Heat-bath dynamics of the paths of a 3-state Markov chain

A doubly infinite sequence of the letters a, b, c is a stationary Markov chain, whose transition matrix is [[3,1,1], [1,1,3], [0,3,2]]/5. At rate 1 each site is redrawn given all the others. Bound the generator's gap Δ in equilibrium.

All bounds are rounded outwards (lower ones down, upper ones up). The percentage width comes from the printed bounds.

Minus the generator is H = Σhᵢ, with projectors hᵢ = 1 − (conditional average over site i). In each context, with a dot for that site, the odds of a:b:c are
9:1:0 in a·a
3:1:3 in a·b
3:3:2 in a·c
3:1:0 in b·a
1:1:9 in b·b
1:3:6 in b·c
0:1:2 in c·b
0:9:4 in c·c
Elsewhere its value is forced.
The moves connect all fillings of 2 or more sites, so only constants are invariant.

Path coupling gives Δ ≥ κ if a one-site difference between two copies always heals faster, by κ, than it spreads. The same update rule extends to forbidden configurations, so the copies may pass through those. The difference heals at rate 1, and spreads at the total variation by which it shifts a neighbour's law. When the site beyond is a, b, c, that is:
difference | left | right | worst total
a/b | 33/70, 9/11, 2/3 | 3/20, 30/77, 7/20 | 93/77
a/c | 21/40, 13/20, 4/13 | 9/10, 3/7, 3/8 | 31/20
b/c | 13/56, 12/55, 14/39 | 3/4, 8/33, 51/130 | 173/156
So κ = 1 − 31/20 = −11/20, which fails.

H² is H plus anticommutators, and only nearby ones can be negative. They obey {hᵢ,hⱼ} ≥ −c(hᵢ + hⱼ), with c the largest canonical correlation below 1 between the two sites, given the rest. The leading cases, one for each nonzero value:
context | joint weights | c²
a··a | [[27,3,0], [3,1,0], [0,3,0]] | 0.392
a··b | [[9,3,9], [1,1,9], [0,3,6]] | 16170x² − 3979x + 150 = 0, x = 0.200
a··c | [[9,9,6], [1,3,6], [0,9,4]] | 72800x² − 17723x + 900 = 0, x = 0.171
b··a | [[9,1,0], [3,1,0], [0,9,0]] | 57/80
b··b | [[3,1,3], [1,1,9], [0,9,18]] | 1694x² − 553x + 20 = 0, x = 0.285
b··c | [[3,3,2], [1,3,6], [0,27,12]] | 114400x² − 37027x + 1800 = 0, x = 0.264
c··a | [[0,0,0], [3,1,0], [0,2,0]] | 6²/(4·2·3·3) = 1/2
c··b | [[0,0,0], [1,1,9], [0,2,4]] | 0.115
c··c | [[0,0,0], [3,9,18], [0,18,8]] | 29/169
So c ≤ 0.845: H² ≥ (1 − 2c)H has coefficient −0.69 and fails.

The transfer matrix on a, b, c is [[3,1,1], [1,1,3], [0,3,2]]/5. From (x − 1)(25x² − 5x − 4) = 0 its top eigenvalue is 1, with left vector (3, 6, 7) and right (1, 1, 1). So P(aa) = 9/80, P(ab) = 3/80, P(ac) = 3/80, P(ba) = 3/40, P(bb) = 3/40, P(bc) = 9/40, P(cb) = 21/80, P(cc) = 7/40.

Upper bounds. A test function Σₓe^(ikx)uₓ gives Δ ≤ f/S, its Dirichlet form over its variance, per site. Below, [w] is 1 where the string w occurs and 0 elsewhere. For u = [a] at k = 0, f sums probability × rate × |change|² over one direction of each move that contributes: a(b→a)a 3/400 × 9/10 × 1; a(b→a)b 3/400 × 3/7 × 1; a(b→a)c 9/400 × 3/8 × 1; a(c→a)b 9/400 × 3/7 × 1; a(c→a)c 3/200 × 3/8 × 1; b(b→a)a 3/200 × 3/4 × 1; b(b→a)b 3/200 × 1/11 × 1; b(b→a)c 9/200 × 1/10 × 1; b(c→a)b 27/200 × 1/11 × 1; b(c→a)c 9/100 × 1/10 × 1. S is the Fourier sum of the covariances at all distances, and both come from unrounded values. The best few distinct bounds from each length of string, with k the best multiple of π/2 or π/3 for each u:
u | mean | covariance at distance 0, 1, … | k | S | f | Δ ≤
[a] | 3/16 | 39/256, 99/1280, 51/1280 | 0 | 963/2048 | 0.0721 | 0.154
[b] | 3/8 | 15/64, −21/320, 39/1600 | π | 45/104 | 0.1671 | 0.387
[a] − [b] | −3/16 | 135/256, 51/1280, 591/6400 | 0 | 1875/2048 | 0.310 | 0.339
[a] − [c] | −1/4 | 9/16, 3/16, 51/400 | 0 | 183/128 | 0.3133 | 0.220
[aa] | 9/80 | 639/6400, 351/6400, 891/32000 | 0 | 0.324 | 0.0652 | 0.202
[cb] | 21/80 | 1239/6400, −441/6400, 819/32000 | π | 0.402 | 0.226 | 0.563
[aaa] | 27/400 | 0.0629, 0.0359, 0.0197 | 0 | 0.216 | 0.0588 | 0.273
[cbc] | 63/400 | 0.133, −0.0248, 0.0319 | π | 0.2600 | 0.1549 | 0.596
Optimizing u on 2, 3, 4, 5, 6 sites (5, 13, 34, 89, 233 parameters, 0.2 s) gives Δ ≤ 0.147, 0.1380, 0.1367, 0.1363, 0.1361 at k = 0.

Lower bounds. Let εₘ be the least nonzero level of m consecutive terms with the worst fixed boundary. Terms more than 1 apart commute, so their products are ≥ 0, and ‖h‖ ≤ 1. Squaring the block and adding its translates, as Knabe did, then gives Δ ≥ (mεₘ − 1)/(m − 1), which no length below makes positive. Gosset and Mozgunov's weights j(m + 1 − j) on the terms give (28/27)(ε₆ − 3/28) at m = 6. A semidefinite program also finds a γ for which H² − γH splits into positive m-term pieces and positive distant products, so Δ ≥ γ.
m | largest matrix | εₘ ≥ | that boundary | Gosset–Mozgunov | unknowns in the program | γ | seconds
2 | 8 | 0.1559 | b…a | none | 16 | 0.0478 | 0.03
3 | 21 | 0.1559 | b…a | none | 155 | 0.105 | 0.06
4 | 55 | 0.1425 | b…a | none | 1180 | 0.119 | 0.5
5 | 144 | 0.1375 | b…a | none | 8394 | 0.1281 | 93
6 | 377 | 0.1332 | b…a | 0.0270 | – | not run | 0.3

So 0.1281 ≤ Δ ≤ 0.1361, a width of 5.9% of the upper bound.